Ising model on the honeycomb lattice, with J₁, J₄ and h

The infinite honeycomb lattice consists of the integer points (x, y) with x − y not divisible by 3, with metric R² = x² + xy + y². Each site has a spin σ = ±1, and H = Σ J σᵢσⱼ − Σ h σᵢ, counting each pair once, with couplings labelled by symmetry class.

class | R² | example | pairs per site
1 | 1 | (1,0) to (0,1) | 3/2
4 | 7 | (−2,0) to (0,1) | 3

Bound the ground-state energy per site, E₀, for (J₁, J₄, h) = (−3, 1, 1), (3, −1, 2), (1, −1, 2), (12, −5, 1), (−5, 4, 1) and (6, −1, 5).

With spatial averages M = ⟨σ⟩ and C = ⟨σᵢσⱼ⟩, the energy per site is E = (3/2)J₁C₁ + 3J₄C₄ − hM. An inequality that holds in every state of a small cluster can be averaged over all the cluster's symmetry images. That makes it a linear constraint on these moments in any configuration, periodic or not. Below, a, b, c, … are the values on a cluster's sites, in order, and brackets give the classes of their pairs. Each step adds a constraint that the last optimum violates, and minimizes E again. The steps were picked from a wider search, with the final certificate known.

For (−3, 1, 1), E = −M − (9/2)C₁ + 3C₄. Term by term, E ≥ −17/2 at the moments (M, C₁, C₄) = (1, 1, −1).
On the pair a (−2,0), b (0,1) [in class 4], L₁ = ⟨(1−a)(1−b)⟩ = 1 − 2M + C₄ ≥ 0. It was −2 at the last optimum; now linear programming gives E ≥ −15/2 at (0, 1, −1).
On the parallelogram a (2,0), b (1,0), c (0,1), d (−1,1) [ab, bc, cd in class 1; da in 4], one of a = b, b = c, c = d, d ≠ a must fail. Their failure rates obey 3(1 − C₁)/2 + (1 + C₄)/2 ≥ 1, or L₂ = 2 − 3C₁ + C₄ ≥ 0. It was −2; now E ≥ −9/2 at (0, 1/3, −1).
On a (1,0), b (2,0), c (−1,1), d (0,−2) [ab in 1; bc, cd, da in 4], one of a = b, b ≠ c, c ≠ d, d ≠ a must fail. Their failure rates obey (1 − C₁)/2 + 3(1 + C₄)/2 ≥ 1, or L₃ = 2 − C₁ + 3C₄ ≥ 0. It was −4/3; now E ≥ −4 at (1/4, 1/2, −1/2).
On a (0,−1), b (1,−1), c (−1,0), d (1,0), e (2,0), f (−1,1), g (0,1), k (0,2), add these lines, whose means follow the arrows:
  −3(bd + de + fg + gk) − 4(ab + ac + cf) → −24C₁
  6(ae + ck) + 4(bk + ef) → 20C₄
  4(af + bc) − (bg + df) − 3(dk + eg) → 0, in a further class 2, with R² = 3
  4ek − 2(ag + cd) → 0, in a further class 3, with R² = 4
Over 2⁸ states the least sum is −20, so L₄ = 5 − 6C₁ + 5C₄ ≥ 0. It was −1/2; now E ≥ −23/6 at (1/3, 5/9, −1/3).
The certificate is E + 23/6 = (1/2)L₁ + (5/6)L₂ + (1/3)L₄, in which no term is negative. From above, a search of periodic cells suggests σ = −1 only at (0,−1), (1,−1), (−1,0), (1,0), (−1,1), (0,1), with periods (3,3), (−3,6) (18-site 3×3 cell). Per cell 6 of 27 and 36 of 54 pairs are antiparallel, which matches the optimum, so E₀ = −23/6.
Relative to the ordering energy (a uniformly random configuration’s energy minus this one’s), 23/6, the gap went 122%, 96%, 17%, 4.3%, 0, and dropping one constraint reopens it to 17% (L₁), 17% (L₂) or 4.3% (L₄). For general couplings the multipliers are h/2 on L₁, (2h − 5J₁ − 12J₄)/6 on L₂ and (J₁ + 6J₄ − h)/6 on L₄. Varying h alone, the proof holds for 0 ≤ h ≤ 3. Above 3 the structure is beaten by σ = +1 everywhere, with moments (1, 1, 1).

For (3, −1, 2), E = −2M + (9/2)C₁ − 3C₄. With L₁ to L₄, E ≥ −19/2 at (1, −1, 1).
On (1,0), (0,1) [in class 1], L₅ = ⟨(1−a)(1−b)⟩ = 1 − 2M + C₁ ≥ 0. It was −2; now E ≥ −15/2 at (0, −1, 1).
On the parallelogram a (2,0), b (−1,1), c (0,1), d (1,0) [bc, cd, da in 1; ab in 4], one of a = b, b ≠ c, c ≠ d, d ≠ a must fail. Their failure rates obey (1 − C₄)/2 + 3(1 + C₁)/2 ≥ 1, or L₆ = 2 + 3C₁ − C₄ ≥ 0. It was −2; now E ≥ −31/6 at (1/3, −1/3, 1).
On a (1,0), b (0,−2), c (−1,1), d (2,0) [da in 1; ab, bc, cd in 4], one of a = b, b = c, c = d, d ≠ a must fail. Their failure rates obey 3(1 − C₄)/2 + (1 + C₁)/2 ≥ 1, or L₇ = 2 + C₁ − 3C₄ ≥ 0. It was −4/3; now E ≥ −17/4 at (1/4, −1/2, 1/2).
On a (1,0), b (2,0), c (−1,1), d (0,1), e (0,2), add:
  −(a + c + d + e) → −4M
  3cd + ab + ad + de → 6C₁
  −3bc → −3C₄
  ae + ce − 2bd → 0, in class 2
Over 2⁵ states the least sum is −5, so L₈ = 5 − 4M + 6C₁ − 3C₄ ≥ 0. It was −1/2; now E ≥ −4 at (1/8, −1/2, 1/2).
On a (1,0), b (2,0), c (−1,1), d (0,1), e (2,1), f (3,1), g (0,2), k (1,2), add:
  −2(c + d + e + f) → −8M
  4(cd + ef) + 2(ab + ad + be + dg + ek + gk) → 20C₁
  −3(af + bc + ck + fg) → −12C₄
  2(ag + bk) − (ae + bd + dk + eg) → 0, in class 2
Over 2⁸ states the least sum is −16, so L₉ = 4 − 2M + 5C₁ − 3C₄ ≥ 0. It was −1/4; now E ≥ −23/6 at (1/3, −1/3, 5/9).
The certificate is E + 23/6 = (1/6)L₅ + (1/6)L₇ + (5/6)L₉. Take σ = −1 only where x − y ≡ 1, 5 mod 9 (6-site cell). Per cell 6 of 9 and 4 of 18 pairs are antiparallel, which matches the optimum, so E₀ = −23/6.
Relative to the ordering energy, 23/6, the gap went 148%, 96%, 35%, 11%, 4.3%, 0, and dropping one constraint reopens it to 4.3% (L₇) or 4.3% (L₉). Dropping just L₅ costs nothing. The simpler choice of σ = −1 only where x − y ≡ 1 mod 3 (2-site cell) has moments (0, −1, −1), so the certificate's nonzero terms are L₇ = 4 and L₉ = 2, and it lies (1/6)·4 + (5/6)·2 = 7/3 above the lower bound.

For (1, −1, 2), E = −2M + (3/2)C₁ − 3C₄. With L₁ to L₉, E ≥ −7/2 at (1, 1, 1).
The certificate is E + 7/2 = L₅ + (1/2)L₇ + (3/2)(1 − C₄). Take σ = +1 everywhere. Per cell 0 of 3 and 0 of 6 pairs are antiparallel, which matches the optimum, so E₀ = −7/2.
Relative to the ordering energy, 7/2, dropping one constraint reopens the gap to 4.4% (L₅) or 14% (L₇). As M = 1 − (1/2)L₅ + (1/2)L₇ − (3/2)(1 − C₄), and M ≤ 1 always, any configuration within ε of E₀ has 1 − ε ≤ M ≤ 1.

For (12, −5, 1), E = −M + 18C₁ − 15C₄. With L₁ to L₉, E ≥ −33/2 at (0, −1/2, 1/2).
On a (1,0), b (2,0), c (0,1), d (3,1), e (3,2), f (−1,3), g (2,3), k (−1,4), l (0,4), add:
  3(ab + ac + de + eg + fk + kl) → 18C₁
  −3(ad + af + be + ck + el + gk) → −18C₄
  2(bc + dg + fl) − 2(bd + cf + gl) → 0, in class 2
  2(bl + cg + df) − 2(ae + ak + ek) → 0, in a further class 6, with R² = 12
Over 2⁹ states the least sum is −16, so L₁₀ = 8 + 9C₁ − 9C₄ ≥ 0. It was −1; now E ≥ −136/9 at (1/9, −5/9, 1/3).
On a (0,−1), b (1,−1), c (−1,0), d (1,0), e (2,0), f (−1,1), g (0,1), k (2,1), l (0,2), m (1,2), add:
  −(a + b + c + e + f + k + l + m) − 2(d + g) → −12M
  7(bd + de + fg + gl) + 4(ab + ac + cf + ek + km + lm) + 2dg → 54C₁
  −4(ae + bk + cl + fm) − 10(bl + ef) → −36C₄
  4(af + bc + em + kl) − 4(bg + df + dl + eg) → 0, in class 2
  ag + cd + dm + gk − 2(bf + el) → 0, in class 3
Over 2¹⁰ states the least sum is −42, so L₁₁ = 7 − 2M + 9C₁ − 6C₄ ≥ 0. It was −2/9; now E ≥ −15 at (0, −5/9, 1/3).
The certificate is E + 15 = (3/4)L₆ + (5/4)L₁₀ + (1/2)L₁₁. Take σ = −1 only at (0,−1), (2,0), (−1,1), (0,1), (1,2), (1,3), with periods (3,−3), (3,3) (12-site cell). Per cell 14 of 18 and 12 of 36 pairs are antiparallel, which matches the optimum, so E₀ = −15.
Relative to the ordering energy, 15, the gap went 10%, 0.74%, 0, and dropping one constraint reopens it to 4.4% (L₆), 8.3% (L₁₀) or 0.74% (L₁₁). For general couplings the multipliers are (3J₁ + 6J₄ − 3h)/4 on L₆, (−J₁ − 6J₄ − 3h)/12 on L₁₀ and h/2 on L₁₁. Varying h alone, the proof holds for 0 ≤ h ≤ 2. Above 2 the structure is beaten by σ = −1 only where x − y ≡ 1, 5 mod 9 (6-site cell), with moments (1/3, −1/3, 5/9).

For (−5, 4, 1), E = −M − (15/2)C₁ + 12C₄. With L₁ to L₁₁, E ≥ −249/26 at (3/13, 5/13, −7/13).
On the sites of L₁₀, add:
  −3(ab + ac + de + eg + fk + kl) → −18C₁
  3(ad + af + be + ck + el + gk) → 18C₄
  2(bc + dg + fl) − 2(bd + cf + gl) → 0, in class 2
  2(bl + cg + df) − 2(ae + ak + ek) → 0, in class 6
Over 2⁹ states the least sum is −16, so L₁₂ = 8 − 9C₁ + 9C₄ ≥ 0. It was −4/13; now E ≥ −169/18 at (2/9, 1/3, −5/9).
On a (2,−2), b (0,−1), c (1,−1), d (−1,0), e (1,0), f (2,0), g (0,1), k (2,1), l (−2,2), m (0,2), add:
  −2(a + b + d + f + l + m) → −12M
  −(ac + eg + gm) − 2bd − 3(bc + ce) → −11C₁
  6(bl + dm) + 5ad + 4(cm + el) + 3(ag + ck) + 2bf → 33C₄
  4be + 3(cd + km) + 2dg + ab − (ae + cg) − 2(dl + gl) − 3em − 4ek → 0, in class 2
  2(af + fm) + gk − bg − 4de → 0, in class 3
  2df + ak − bm − 2cl → 0, in a further class 5, with R² = 9
  2(am + fl) − 4bk → 0, in class 6
  4dk − 4kl → 0, in a further class 7, with R² = 13
Over 2¹⁰ states the least sum is −22, so L₁₃ = 22 − 12M − 11C₁ + 33C₄ ≥ 0. It was −8/3; now E ≥ −55/6 at (0, 1/3, −5/9).
The certificate is E + 55/6 = (4/3)L₃ + (7/12)L₁₂ + (1/12)L₁₃. Take σ = −1 only where x − y ≡ 1, 2, 8 mod 9 (6-site cell). Per cell 3 of 9 and 14 of 18 pairs are antiparallel, which matches the optimum, so E₀ = −55/6.
Relative to the ordering energy, 55/6, the gap went 4.5%, 2.4%, 0, and dropping one constraint reopens it to 13% (L₃), 2.0% (L₁₂) or 2.4% (L₁₃). The simpler choice of σ = −1 only where x − y ≡ 1 mod 3 (2-site cell) has moments (0, −1, −1), so the certificate's nonzero term is L₁₂ = 8, and it lies (7/12)·8 = 14/3 above the lower bound.

For (6, −1, 5), E = −5M + 9C₁ − 3C₄. With L₁ to L₁₃, E ≥ −7 at (1/5, −3/5, 1/5).
On a (0,−2), b (2,−2), c (0,−1), d (1,−1), e (−2,0), f (−1,0), g (1,0), k (2,0), l (−1,1), m (0,1), o (2,1), p (−2,2), r (0,2), s (1,2), add:
  −(a + b + e + k + o + p + r + s) − 4(c + d + f + g + l + m) → −32M
  6(cd + dg + fl + lm) + 5(cf + gm) + 4(ko + os + rs) + 3(gk + mr) + 2(ac + ef) + bd + lp → 58C₁
  −(al + bm + de + dr + gp + kl) − 2(ag + ck + em + fr) − 3(do + ls) → −20C₄
  cl + df + dm + gl + ks + or − (ad + dk + el + gr + km + lr) → 0, in class 2
  bk + pr − 2kr → 0, in class 3
  bo + ps − (am + eg) → 0, in class 5
  ak + ap + be + er − 2(co + fs) → 0, in class 6
Over 2¹⁴ states the least sum is −42, so L₁₄ = 21 − 16M + 29C₁ − 10C₄ ≥ 0. It was −8/5; now E ≥ −59/9 at (1/9, −7/9, −1/3).
On a cluster of 16 sites, optimized weights (not listed), checked on all 2¹⁶ states, give L₁₅ = 44 − 46M + 57C₁ − 15C₄ ≥ 0. It was −4/9; now E ≥ −779/119 at (13/119, −89/119, −29/119).
The certificate is E + 779/119 = (39/238)L₆ + (30/119)L₁₄ + (5/238)L₁₅. Take σ = −1 only at (0,−4), (1,−3), (−1,−2), (2,−2), (−3,−1), (0,−1), (−2,0), (2,0), (0,1), (3,1), (5,1), (−2,2), (1,2), (−1,3), (2,3), (4,3), (0,4), (1,5), (3,5), (0,7), with periods (−4,8), (9,0) (48-site cell). Per cell 60 of 72 and 80 of 144 pairs are antiparallel, and the moments are (1/6, −2/3, −1/9), so −779/119 ≤ E₀ ≤ −13/2. The gap, (39/238)·(1/9) + (30/119)·(1/9) = 11/238, comes from L₆ = 1/9 and L₁₄ = 1/9. The search did not close it.
Relative to the ordering energy, 13/2, the gap went 7.7%, 0.85%, 0.71%, and dropping one constraint widens it to 1.4% (L₆), 3.9% (L₁₄) or 0.85% (L₁₅). The simpler choice of σ = −1 only where x − y ≡ 1, 5 mod 9 (6-site cell) has moments (1/3, −1/3, 5/9), so the certificate's nonzero terms are L₆ = 4/9, L₁₄ = 4/9 and L₁₅ = 4/3, and it lies (39/238)·(4/9) + (30/119)·(4/9) + (5/238)·(4/3) = 76/357 above the lower bound.

The searches whose results were kept took 4 s.